Ground-state bootstrap of a soft mode with three components

On the whole of ℝ³, with ħ = 1, H = ½(p_x² + p_y² + p_z²) + V and
  V = −(x² + y² + z²) + (x² + y² + z²)² − (x²y² + x²z² + y²z²) + 0.1(x² + y² + z²)³ + 0.5(xy + yz + xz).
Bound the ground energy E₀ on both sides.

Bounds, including derived ones, are rounded outwards (lower ones down, upper ones up). Widths, growth factors and percentages come from the printed numbers, and keep two significant digits.

Expanded, V = 0.1x⁶ + 0.3x⁴y² + 0.3x⁴z² + 0.3x²y⁴ + 0.6x²y²z² + 0.3x²z⁴ + 0.1y⁶ + 0.3y⁴z² + 0.3y²z⁴ + 0.1z⁶ + x⁴ + x²y² + x²z² + y⁴ + y²z² + z⁴ − x² + 0.5xy + 0.5xz − y² + 0.5yz − z². The ground state is invariant under (x, y, z) → (−x, −y, −z), (y, z) → (z, y) and (x, y) → (y, x). The partial derivatives of V are
  V_x = 0.6x⁵ + 1.2x³y² + 1.2x³z² + 0.6xy⁴ + 1.2xy²z² + 0.6xz⁴ + 4x³ + 2xy² + 2xz² − 2x + 0.5y + 0.5z
  V_y = 0.6x⁴y + 1.2x²y³ + 1.2x²yz² + 0.6y⁵ + 1.2y³z² + 0.6yz⁴ + 2x²y + 4y³ + 2yz² + 0.5x − 2y + 0.5z
  V_z = 0.6x⁴z + 1.2x²y²z + 1.2x²z³ + 0.6y⁴z + 1.2y²z³ + 0.6z⁵ + 2x²z + 2y²z + 4z³ + 0.5x + 0.5y − 2z
Stationarity, ⟨[H, O]⟩ = 0, gives
  O = xp_x: ⟨p_x²⟩ = 0.6⟨x⁶⟩ + 1.2⟨x⁴y²⟩ + 1.2⟨x⁴z²⟩ + 0.6⟨x²y⁴⟩ + 1.2⟨x²y²z²⟩ + 0.6⟨x²z⁴⟩ + 4⟨x⁴⟩ + 2⟨x²y²⟩ + 2⟨x²z²⟩ − 2⟨x²⟩ + 0.5⟨xy⟩ + 0.5⟨xz⟩
So E₀ = ⟨ε⟩, with ε = 0.4x⁶ + 1.2x⁴y² + 1.2x⁴z² + 1.2x²y⁴ + 2.4x²y²z² + 1.2x²z⁴ + 0.4y⁶ + 1.2y⁴z² + 1.2y²z⁴ + 0.4z⁶ + 3x⁴ + 3x²y² + 3x²z² + 3y⁴ + 3y²z² + 3z⁴ − 2x² + xy + xz − 2y² + yz − 2z².

Every state has ⟨O†O⟩ ≥ 0, and the ground state also has ⟨O†[H, O]⟩ ≥ 0, as O cannot lower its energy. For O = ∂_x + W, with a polynomial W, these are ⟨P⟩ ≥ 0 and ⟨N⟩ ≥ 0, where
  P = xV_x + W² − W_x, N = ½V_xx − 2WV_x + 0.5|∇W|², and likewise in the other variables.

From above:
  O = ∂_x + 2.9x + 0.1y + 0.1z: N₁ = −3.48x⁶ − 0.12x⁵y − 0.12x⁵z − 6.96x⁴y² − 6.96x⁴z² − 0.24x³y³ − 0.24x³y²z − 0.24x³yz² − 0.24x³z³ − 3.48x²y⁴ − 6.96x²y²z² − 3.48x²z⁴ − 0.12xy⁵ − 0.12xy⁴z − 0.24xy³z² − 0.24xy²z³ − 0.12xyz⁴ − 0.12xz⁵ − 21.7x⁴ − 0.8x³y − 0.8x³z − 9.8x²y² − 9.8x²z² − 0.4xy³ − 0.4xy²z − 0.4xyz² − 0.4xz³ + 0.3y⁴ + 0.6y²z² + 0.3z⁴ + 17.6x² − 2.5xy − 2.5xz + 0.9y² − 0.2yz + 0.9z² + 3.215
  O = ∂_y + 0.1x + 2.9y + 0.1z: N₂ = −0.12x⁵y − 3.48x⁴y² − 0.12x⁴yz − 0.24x³y³ − 0.24x³yz² − 6.96x²y⁴ − 0.24x²y³z − 6.96x²y²z² − 0.24x²yz³ − 0.12xy⁵ − 0.24xy³z² − 0.12xyz⁴ − 3.48y⁶ − 0.12y⁵z − 6.96y⁴z² − 0.24y³z³ − 3.48y²z⁴ − 0.12yz⁵ + 0.3x⁴ − 0.4x³y − 9.8x²y² − 0.4x²yz + 0.6x²z² − 0.8xy³ − 0.4xyz² − 21.7y⁴ − 0.8y³z − 9.8y²z² − 0.4yz³ + 0.3z⁴ + 0.9x² − 2.5xy − 0.2xz + 17.6y² − 2.5yz + 0.9z² + 3.215
  O = ∂_z + 0.1x + 0.1y + 2.9z: N₃ = −0.12x⁵z − 0.12x⁴yz − 3.48x⁴z² − 0.24x³y²z − 0.24x³z³ − 0.24x²y³z − 6.96x²y²z² − 0.24x²yz³ − 6.96x²z⁴ − 0.12xy⁴z − 0.24xy²z³ − 0.12xz⁵ − 0.12y⁵z − 3.48y⁴z² − 0.24y³z³ − 6.96y²z⁴ − 0.12yz⁵ − 3.48z⁶ + 0.3x⁴ − 0.4x³z + 0.6x²y² − 0.4x²yz − 9.8x²z² − 0.4xy²z − 0.8xz³ + 0.3y⁴ − 0.4y³z − 9.8y²z² − 0.8yz³ − 21.7z⁴ + 0.9x² − 0.2xy − 2.5xz + 0.9y² − 2.5yz + 17.6z² + 3.215
  −ε − 0.16N₁ − 0.16N₂ − 0.16N₃ = 0.1568x⁶ + 0.0384x⁵y + 0.0384x⁵z + 0.4704x⁴y² + 0.0384x⁴yz + 0.4704x⁴z² + 0.0768x³y³ + 0.0768x³y²z + 0.0768x³yz² + 0.0768x³z³ + 0.4704x²y⁴ + 0.0768x²y³z + 0.9408x²y²z² + 0.0768x²yz³ + 0.4704x²z⁴ + 0.0384xy⁵ + 0.0384xy⁴z + 0.0768xy³z² + 0.0768xy²z³ + 0.0384xyz⁴ + 0.0384xz⁵ + 0.1568y⁶ + 0.0384y⁵z + 0.4704y⁴z² + 0.0768y³z³ + 0.4704y²z⁴ + 0.0384yz⁵ + 0.1568z⁶ + 0.376x⁴ + 0.192x³y + 0.192x³z + 0.04x²y² + 0.128x²yz + 0.04x²z² + 0.192xy³ + 0.128xy²z + 0.128xyz² + 0.192xz³ + 0.376y⁴ + 0.192y³z + 0.04y²z² + 0.192yz³ + 0.376z⁴ − 1.104x² − 0.168xy − 0.168xz − 1.104y² − 0.168yz − 1.104z² − 1.5432
This is −2.5 plus a sum of squares, whose exact Gram blocks have sizes 4 and 13.
Hence E₀ ≤ 2.5.

Give weight 1 to x, y and z and weight 3 to each momentum. Both conditions, for all O up to a total weight, and stationarity, for products of two such O, form a semidefinite program in the moments. Its least and greatest ⟨H⟩ bound E₀, and its duals are checked exactly. The width between the bounds is relative to the zero-point energy, E₀ − min V ≈ 2.05.

constraints | free moments | lower | upper | width | seconds
⟨V⟩ with position moments only | 13 | −0.4933 | none | — | 0.06
weight 3, without ⟨O†[H, O]⟩ ≥ 0 | 13 | 1.31 | none | — | 0.08
weight 3 (23 operators) | 17 | 1.31 | 2.27 | 0.47 | 0.1
weight 4 (47 operators) | 38 | 1.5530 | 1.607 | 0.026 | 0.3
weight 5 (86 operators) | 67 | 1.55828 | 1.5603 | 9.9×10⁻⁴ | 1
weight 6 (150 operators) | 107 | 1.5586060 | 1.558670 | 3.1×10⁻⁵ | 8
weight 7 (249 operators) | 170 | 1.55860925 | 1.55860927 | 9.8×10⁻⁹ | 69

Trial states give E₀ ≤ 1.591 (Hartree product) and E₀ ≤ 1.55860927 (24 oscillator states a variable). The bootstrap's upper bound passes the first at weight 5.

With constraints left out at weight 5, each bound's distance from the opposite end of the best interval, [1.55860925, 1.55860927], grows by the factor in brackets:

restriction | lower | upper
momenta appear in no product | 1.5525 (×19) | 2.04 (×280)
no O above weight 3 mixes three variables | 1.55822 (×1.2) | 1.5607 (×1.2)
⟨O†O⟩ only without momenta | 0.86 (×2100) | 1.75 (×110)
⟨O†[H, O]⟩ ≥ 0 only to weight 4, stationarity kept | 1.5547 (×12) | 1.5613 (×1.6)
⟨O†O⟩ only to weight 4 | 1.5570 (×4.9) | 1.588 (×17)

The same constraints bound other means. The further columns are uncertified.

mean of | certified at weight 5 | a loose optimum at weight 3, without ⟨O†[H, O]⟩ ≥ 0 | Hartree product state
x² | [0.2834, 0.2848] | 0.34 | 0.28
xy | [−0.01826, −0.01748] | −0.025 | 0 within 10⁻⁴
x⁴ | [0.21373, 0.21441] | 0.12 | 0.20
p_x² | [0.92778, 0.92876] | 0.90 | 0.93

The covariance of x and y is in [−0.01826, −0.01748], so they are anticorrelated. The variance of x is at least 0.283, so the dipole sum rule makes its polarizability at least 4 × 0.283² ≥ 0.320. A Gaussian with variances 0.26, 0.26 and 0.26 gives E₀ ≤ 1.6581, above the best upper bound by 4.9% of the zero-point energy.